Quantum energy of scalar vibrations on the kagome lattice with second neighbours at T = 1/10

The infinite kagome lattice with second neighbours has sites A, B and C in each cell (r₁,r₂). The bonds are A–B, A–B(−1,0), A–B(0,−1), A–B(−1,1), A–C, A–C(−1,0), A–C(0,−1), A–C(1,−1), B–C, B–C(1,0), B–C(0,−1), B–C(1,−1) and their translates, where a bare letter means cell 0. Each site has one displacement u, with mass 1. Bonds have energy ½κ(u − u′)², with κ = 1 on every bond. With ħ and Boltzmann's constant 1, bound W, the excess of the quantum over the classical mean energy per mode.

Bounds are rounded outwards (lower ones down, upper ones up), and the gaps between them come from the printed numbers.

W is the mean of g = T(y coth y − 1), y = 5√x, over the eigenvalues x = ω² of D, the matrix of force constants. As a sum of 2Tx/(x + ν²) over Matsubara frequencies ν, g(x) has derivatives of alternating sign. The largest absolute row sum of D is 16, so x ≤ 16.

Summing the squares in a row of Dᵏ gives the diagonal of D²ᵏ.
D²: 8² + 8×1² = 72; D⁴: 72² + 4×14² + 4×13² + 2×4² + 4×3² + 16×1² = 6728; D⁶: 684² + 4×167² + 4×147² + 2×84² + 4×60² + 4×20² + 4×17² + 8×13² + 8×6² + 2×4² + 6×2² + 20×1² = 698832.

For k = 0, 1, …, the moments mₖ = ⟨xᵏ⟩ begin 1, 8, 72, 684, 6728, 67888, 698832, 7311508. The means of (16 − x)xᵏ begin 8, 56, 468, 4216, 39760, 387376.

A Gauss, Radau or Lobatto rule replaces the spectrum by a few weighted nodes with the same moments up to order K, fixing none, one or both ends of x's range as nodes. The others are the roots of a polynomial that is orthogonal under the weight which vanishes at those ends. The rule integrates a Hermite interpolant of g, whose remainder has one sign, so rules with a node at 0 give lower bounds and the others upper bounds.
K = 1: Lobatto gives (1/2) g(0) + (1/2) g(16), so W ≥ 0.950.
   Gauss gives g(8), so W ≤ 1.315.
K = 2: Radau gives (1/9) g(0) + (8/9) g(9), so W ≥ 1.244.
   Radau gives (8/9) g(7) + (1/9) g(16) ≈ 1.0870 + 0.2111, so W ≤ 1.299.
K = 3: Lobatto gives (19/234) g(0) + 0.87675 g(117/14) + (9/214) g(16) ≈ 0 + 1.1796 + 0.0799, so W ≥ 1.259.
   Gauss, from the roots of 2x² − 27x + 72, gives 0.2979 g((27 − 3√17)/4) + 0.7021 g((27 + 3√17)/4) ≈ 0.2551 + 1.0311, so W ≤ 1.287.
K = 4: Radau, from the roots of 18x² − 286x + 1035, gives (43/1035) g(0) + 0.39785 g(5.5750) + 0.56060 g(10.314) ≈ 0 + 0.430 + 0.844, so W ≥ 1.274.
   Radau, from the roots of 38x² − 470x + 1067, gives 0.2289 g(2.996) + 0.7580 g(9.373) + (43/3275) g(16) ≈ 0.1752 + 1.0845 + 0.0249, so W ≤ 1.285.
K = 5: Lobatto, from the roots of 1067x² − 15842x + 52064, gives 0.03447 g(0) + 0.32318 g(4.9106) + 0.63737 g(9.9367) + 0.004980 g(16) ≈ 0 + 0.32576 + 0.94084 + 0.00946, so W ≥ 1.2760.
   Gauss, from the roots of 43x³ − 842x² + 4616x − 5716, gives 0.1151 g(1.743) + 0.4681 g(7.103) + 0.41681 g(10.735) ≈ 0.0645 + 0.5770 + 0.6411, so W ≤ 1.2826.
K = 6: Radau, from the roots of 1429x³ − 31622x² + 211240x − 399268, gives 0.02178 g(0) + 0.1599 g(3.205) + 0.4923 g(7.927) + 0.3260 g(11.00) ≈ 0 + 0.1271 + 0.6438 + 0.5080, so W ≥ 1.2789.
   Radau, from the roots of 7179x³ − 132890x² + 675608x − 738524, gives 0.097586 g(1.4996) + 0.4075 g(6.570) + 0.493309 g(10.4416) + 0.001594 g(16) ≈ 0.04999 + 0.48150 + 0.74770 + 0.00303, so W ≤ 1.2823.

Gaps are relative to the last row's midpoint, W ≈ 1.28, and some odd K are skipped.
K | W ≥ | W ≤ | gap/W
6 | 1.2789 | 1.2823 | 0.27%
7 | 1.2794 | 1.2817 | 0.18%
8 | 1.2802 | 1.2816 | 0.11%
10 | 1.28070 | 1.28126 | 0.044%
12 | 1.28089 | 1.28115 | 0.020%
14 | 1.28096 | 1.28109 | 0.010%
16 | 1.281004 | 1.281059 | 0.0043%
18 | 1.281019 | 1.281046 | 0.0021%
20 | 1.281026 | 1.281040 | 0.0011%
These rules and 20 exact moments took 0.1 s. The Wigner–Kirkwood series begins 20/3 − 100 + 47500/21 − 10512500/189 ≈ −53453, with growing terms. At K = 8, knowing only x ≤ 32 gives W ≤ 1.2816, and having no ceiling W ≤ 1.2817, which multiply the gap by 1.0 and 1.1.

Taking diagonal elements on C alone, with moments 1, 8, 72, 684, 6728, 67888, …, bounds its kinetic energy per coordinate: 0.6905134 ≤ ⟨p²/2m⟩ ≤ 0.6905197, where classically it is 1/20.